Gap between bands −2 and −1 of a Dirac cone in a hexagonal superlattice with plane group p6mm

In the infinite plane, H = σ·p + U + mσz with p = −i∇ and

U = 0.1 C₂
m = 0.5 − 0.3 C₁
C₁ = cos x + cos y + cos(x − y)
C₂ = cos 2x + cos 2y + cos(2x − 2y)

The coordinates are the phases of the reciprocal basis vectors b₁ and b₂, the second anticlockwise of the first, and energies are in units of ħ|b₁| times the cone's velocity. Reciprocal vectors G = (h, j) have integer entries, and |G|² = h² + hj + j². Number the bands in order as …, −1, 1, …, continuing from the bare cones. Bound Δ = min E₋₁(k) − max E₋₂(k).

Bounds, including those on ‖W‖ and |k| below, are rounded outwards (lower ones down, upper ones up). Percentages and bounds on Δ come from the printed numbers.

Subdivision and term-by-term estimates bound the two entries of W = U + mσz: −0.13 ≤ 0.5 − 0.3 C₁ + 0.1 C₂ ≤ 1.11 and −1.11 ≤ −0.5 + 0.3 C₁ + 0.1 C₂ ≤ 0.7. So ‖W‖ ≤ 1.11.

H has no lowest level, so a truncated matrix A gives no bound by itself. In the window |E| < 1.2, and for |k| ≤ 0.578, an omitted wave keeps a margin d = |G| − 0.578 − 1.11 − 1.2. If every d is positive, the omitted block of H − E has an inverse between ±1/d, even while W is being switched on. So by the Schur complement, with N states kept, bands −2 and −1 lie between levels N/2 − 1 and N/2 of A − R and the same levels of A + R, where R = Σ W|p⟩⟨p|W/d over the omitted states. A bound counts only if it falls inside the window. Where a coarse search puts the edges:

states | least d | E₋₂ at M, in A | certified | E₋₁ at K, in A | certified
14 | (√3 − 0.578) − 2.31 ≈ −1.16 | −0.8307 | no bound | −0.4888 | no bound
38 | (√7 − 0.578) − 2.31 ≈ −0.24 | −0.8202 | no bound | −0.5036 | no bound
86 | (√13 − 0.578) − 2.31 ≈ 0.72 | −0.81988 | [−0.82001, −0.81976] | −0.50422 | [−0.50433, −0.50412]

In A, E₋₂ is too low with 14 or 38 states, and E₋₁ is too high with 14 or 38 states. The lattice's symmetries, with the spin turned to match and time reversed for each reflection, leave 1/12 of the zone, a triangle with corners Γ = (0, 0), M = (1/2, 0) and K = (1/3, 1/3).

k | bare cones | E₋₂ | E₋₁
Γ | −1.00, 0 | [−1.005, −1.004] | [−0.403, −0.402]
M | −0.50, −0.50 | [−0.821, −0.819] | [−0.492, −0.491]
K | −0.58, −0.58 | [−0.825, −0.823] | [−0.505, −0.504]

A is affine in k. On a triangle, the top Ritz value of A + R in the centre's states up to band −2 is convex, and so greatest at a corner. Six triangles give E₋₂ ≤ −0.796, as the worst cell keeps the better bound that the same test gave on a larger cell, from which it was cut:

corners | top Ritz value there | bound kept from a larger cell
Γ, (1/4, 0), (1/6, 1/6) | −0.992, −0.893, −0.873 | –
(1/6, 1/6), (1/3, 1/12), K | −0.865, −0.836, −0.791 | −0.796 on (1/6, 1/6), M, K
(1/4, 0), (1/3, 1/12), (1/6, 1/6) | −0.893, −0.835, −0.879 | –
(1/4, 0), (3/8, 0), (1/3, 1/12) | −0.891, −0.840, −0.838 | –
(1/3, 1/12), M, K | −0.829, −0.808, −0.798 | –
(3/8, 0), M, (1/3, 1/12) | −0.839, −0.808, −0.838 | –

For E₋₁, add to A − R a large multiple of the projector on the centre's states up to band −2. By its rank, the least eigenvalue is still at most the level that bounds E₋₁. That is concave, and so least at a corner. Six triangles give E₋₁ ≥ −0.526:

corners | least eigenvalue there
Γ, (1/4, 0), (1/6, 1/6) | −0.412, −0.447, −0.462
(1/6, 1/6), (1/3, 1/12), (1/4, 1/4) | −0.460, −0.482, −0.497
(1/4, 0), M, (1/6, 1/6) | −0.450, −0.526, −0.463
(1/4, 1/4), (1/3, 1/12), K | −0.493, −0.491, −0.523
(1/3, 1/12), (5/12, 1/6), K | −0.495, −0.501, −0.520
(1/3, 1/12), M, (5/12, 1/6) | −0.488, −0.497, −0.503

Conversely, E₋₂ ≥ −0.82001 at M and E₋₁ ≤ −0.50412 at K, so Δ ≤ 0.31589. The slack is the distance to that, as a share of its size. Now bisect the worst cell repeatedly, each half keeping its parent's bound if that is better.

triangles | max E₋₂ ≤ | min E₋₁ ≥ | Δ ≥ | slack | time
6 + 6 | −0.796 | −0.526 | 0.270 | 15% | 0.2 s
24 + 24 | −0.8190 | −0.5044 | 0.3146 | 0.41% | 0.7 s
100 + 24 | −0.81976 | −0.50440 | 0.31536 | 0.17% | 1.7 s

So 0.31536 ≤ Δ ≤ 0.31589. Discarding the cells whose bounds rule them out puts the maximum within 0.2 of M and the minimum within 0.073 of K, up to symmetry, so the gap is indirect.